How small can Ta⁵⁵⁺ be?

Ta⁵⁵⁺ (argon-like tantalum) has 18 electrons and a fixed nucleus, with H = Σᵢ(−½∇ᵢ² − 73/rᵢ) + W (continuum, nonrelativistic, atomic units), where W sums 1/rᵢⱼ over 153 pairs. What do bounds on energies prove about ⟨Σrᵢ⟩, ⟨Σrᵢ²⟩ and ⟨Σ1/rᵢ²⟩ in an exact ground state, of energy E?

Bounds are rounded outwards (lower ones down, upper ones up), as are the two percentages that pin ⟨Σ1/rᵢ²⟩. The gap and percentages come from the printed numbers.

The Hartree–Fock determinant [Ne] 3s² 3p⁶ ¹S gives E ≤ −11769. So for an observable A and any number t, a lower bound L on H + tA gives, in the ground state, t⟨A⟩ ≥ L − E ≥ L + 11769. Smearing the 18 electrons to Gaussians of width s lowers their repulsion, and their difference from a screening charge (charges q shaped like exp(−r²/a²)) has a positive Coulomb energy. Dropping that square gives Onsager's inequality W ≥ Σᵢu(rᵢ) − D, with u(r) = maxₛ[Σq erf(r/√(a² + s²))/r − 1/(√(2π)s)] and D = ΣΣqq′/√(π(a² + a′²)). That leaves independent electrons, whose lowest levels we add up. At t = 0, (q, a) = (1.9, 0.021), (6.7, 0.06), (9.4, 0.18) gives D ≤ 1274.61 (the unrounded sum of self-energies near 68.6, 298, 196 and cross terms near 226, 111, 375). At a few radii, with one term for each Gaussian and the smeared electron's self-energy last, adding the terms as rounded:

r | best s | u(r) | screened charge 73 − ru
0.01 | 0.014 | 81 + 122 + 59 − 28 = 234 | 70.7
0.02 | 0.016 | 68 + 118 + 58 − 25 = 219 | 68.6
0.05 | 0.026 | 36.7 + 96.5 + 56.9 − 15.3 = 174.8 | 64.3
0.1 | 0.044 | 18.9 + 63.2 + 52.1 − 9.1 = 125.1 | 60.5
0.2 | 0.084 | 9.5 + 33.3 + 39.7 − 4.7 = 77.8 | 57.4
0.5 | 0.23 | 3.79 + 13.36 + 18.51 − 1.73 = 33.93 | 56.0

Lower bounds on the filled levels of −½∇² − 73/r + u are 1s² −2447.18, 2s² −522.77, 2p⁶ −509.88, 3s² −208.64, 3p⁶ −203.50, so E ≥ −10637.46 − 1274.61 ≥ −11913. That gap, 144 or 1.2% of the upper bound's size, gets divided by t, so t can't be small, while a large t distorts the atom.

The virial theorem puts the kinetic energy at T ≤ 11913. Hardy's inequality gives ⟨Σ1/rᵢ²⟩ ≤ 8T ≤ 95304. Filling oscillator shells, 2 × 1.5 + 6 × 2.5 + 10 × 3.5 = 53, gives ⟨Σrᵢ²⟩ ≥ 53²/2T ≥ 0.117. Filling hydrogenic ones gives ⟨Σ1/rᵢ⟩ ≤ 2√((2/2 + 8/8 + 8/18)T) ≤ 342, so ⟨Σrᵢ⟩ ≥ 18²/342 ≥ 0.94. Adding tA to the one-electron potential, and refitting the screening, gives, around the best t:

A | t | L | ⟨A⟩
Σ1/rᵢ² | −0.015 | −12350 | ≤ 38734
Σ1/rᵢ² | −0.03 | −12857 | ≤ 36267
Σ1/rᵢ² | −0.07 | −14785 | ≤ 43086
Σ1/rᵢ² | 0.02 | −11411 | ≥ 17900
Σ1/rᵢ² | 0.05 | −10786 | ≥ 19660
Σ1/rᵢ² | 0.1 | −9980 | ≥ 17890
Σrᵢ | 300 | −11272 | ≥ 1.65
Σrᵢ | 700 | −10541 | ≥ 1.75
Σrᵢ | 1500 | −9217 | ≥ 1.70
Σrᵢ² | 1000 | −11551 | ≥ 0.218
Σrᵢ² | 2000 | −11307 | ≥ 0.231
Σrᵢ² | 5000 | −10688 | ≥ 0.216

With the term 2000r², (q, a) = (1.8, 0.021), (7.1, 0.066), (9.1, 0.13) gives D ≤ 1469.01 and, per electron, the lower bounds 1s² −2433.23, 2s² −492.52, 2p⁶ −483.48, 3d⁸ −135.63, so H + tA ≥ −9837.42 − 1469.01 ≥ −11307. Hence ⟨Σrᵢ²⟩ ≥ (−11307 + 11769)/2000 ≥ 0.231. Compared with t = 0, this filling has 8 more in 3d, with 2 fewer in 3s and 6 fewer in 3p.

With the term 700r, (q, a) = (1.6, 0.02), (7.2, 0.063), (9.1, 0.13) gives D ≤ 1466.81 and, per electron, the lower bounds 1s² −2419.38, 2s² −450.38, 2p⁶ −446.05, 3d⁸ −82.26, so H + tA ≥ −9073.90 − 1466.81 ≥ −10541. Hence ⟨Σrᵢ⟩ ≥ (−10541 + 11769)/700 ≥ 1.75.

The term −0.03/r² lowers the effective l of s states to √(¼ − 0.06) − ½ = −0.064. Then (q, a) = (1.9, 0.019), (6.5, 0.058), (9.5, 0.17) gives D ≤ 1313.51 and, per electron, the lower bounds 1s² −2814.30, 2s² −561.19, 2p⁶ −519.75, 3s² −218.49, 3p⁶ −206.01, so H + tA ≥ −11542.52 − 1313.51 ≥ −12857. Hence ⟨Σ1/rᵢ²⟩ ≤ (−12857 + 11769)/(−0.03) ≤ 36267.

For comparison, per electron in the determinant's (not canonical) orbitals:

subshell | ⟨1/r²⟩ | ⟨r⟩ | ⟨r²⟩
1s | 10526 | 0.0207 | 0.000575
2s | 1192 | 0.0867 | 0.00880
2p | 396 | 0.0734 | 0.00650
3s | 309 | 0.207 | 0.0485
3p | 102 | 0.196 | 0.0441
sum over all 18 | 27042 | 2.25 | 0.419

So ⟨Σ1/rᵢ²⟩, of which 1s supplies 78%, is pinned between 72% and 135% of the determinant's value. The bound on ⟨Σrᵢ⟩ reaches 78% (from T alone, 42%), and that on ⟨Σrᵢ²⟩, of which 3p supplies 63%, reaches 55% (from T alone, 28%). Neither gets an upper bound, since for t < 0 the energy is unbounded below.